Gap of an XYZ ferromagnet at its factorizing field on the square lattice

Spins ½ sit on the square lattice (each site has 4 neighbours). H sums a term h over the bonds: P + (3/2)Q, where P projects on |↑↑⟩ − 2|↓↓⟩ and Q on the singlet. Bound the least nonzero level Δ in the limit of large tori.

All bounds are rounded outwards (lower ones down, upper ones up). The percentage width comes from the printed bounds.

In Pauli matrices, h = 5/8 − (23/40)XX′ − (7/40)YY′ − (1/8)ZZ′ − (3/20)(Z + Z′). The two uniform products of |↑⟩ ± (√2/2)|↓⟩ have zero energy, and overlap by 1/3 per site.

Upper bounds. Call one ground state's spin 0 and the orthogonal spin 1. Then h gives 01 the energy 23/20 and 11 the energy 1/5, with amplitude −7/20 for 01 ↔ 10 and −√2/5 for 01 ↔ 11. Waves of a few flips become orthogonal to both ground states on large tori. One flip spread evenly over all sites costs 4 × 4/5 = 16/5. The normalized uniform waves of one flip and two on bonds have the matrix [[16/5,−4/5], [−4/5,71/10]], whose lowest level gives Δ ≤ 3.05. Bloch waves of all configurations within 1, 2 moves of one flip (3, 13 per cell, 0.04 s) give 3.05, 3.02, and 94.4% of the best one's weight is on single flips. Allowing up to 5 moves gains nothing in the first 3 digits.

Lower bounds come from H² ≥ γH. In H², products of disjoint bonds are ≥ 0, and adjacent ones obey {h,h′} ≥ −c(h + h′), with c set by the worse parity sector of three spins:
on ↓↑↑, ↑↓↑, ↑↑↓, ↓↓↓: h + h′ = [[19,−15,0,−8], [−15,30,−15,0], [0,−15,19,−8], [−8,0,−8,32]]/20, {h,h′} = [[120,−285,289,−248], [−285,450,−285,240], [289,−285,120,−248], [−248,240,−248,512]]/400, c = 169/380
Also h ≤ h² ≤ (3/2)h. So each bond is left with γ = 1 − 6 × 169/380 ≈ −1.7, which proves nothing.

Knabe's argument squares the star of bonds at each site, which counts each adjacent pair once and each h² twice. The star of 4 has gap ≥ 0.86 (a root of 400x⁴ − 4760x³ + 18937x² − 28338x + 13176). Then each bond is left with γ = 0.86 + 0.86 − 3/2, and Δ ≥ 0.22.
The squares of bonds have gap ≥ 1.212 (a root of 50x³ − 475x² + 1314x − 984). Square each instead, correct the count of h², and pay c for the adjacent pairs left over. Then each bond is left with γ = 2 × 1.212 − 3/2 − 2 × 169/380, and Δ ≥ 82/2375.

A semidefinite program instead splits H² − γH, sharing out its nearby products and each P and Q among clusters so that every cluster's operator is ≥ 0:
clusters added | shapes so far | unknown weights | Δ ≥ | seconds
three connected sites | 2 | 4 | fails (≈ −1.3) | 0.01
a site with its neighbours and all their mutual bonds | 3 | 8 | 0.599 | 0.04
loops of 4 sites | 4 | 12 | 1.13 | 0.06
all connected sets of 4 | 8 | 39 | 1.16 | 0.1
all connected sets of 5 | 19 | 165 | 1.60 | 0.3
two loops with a common bond, up to 7 sites | 20 | 179 | 2.05 | 0.4
Without the products of disjoint bonds, the last row would give 0.599.

So 2.05 ≤ Δ ≤ 3.02, a width of 32% of the upper bound.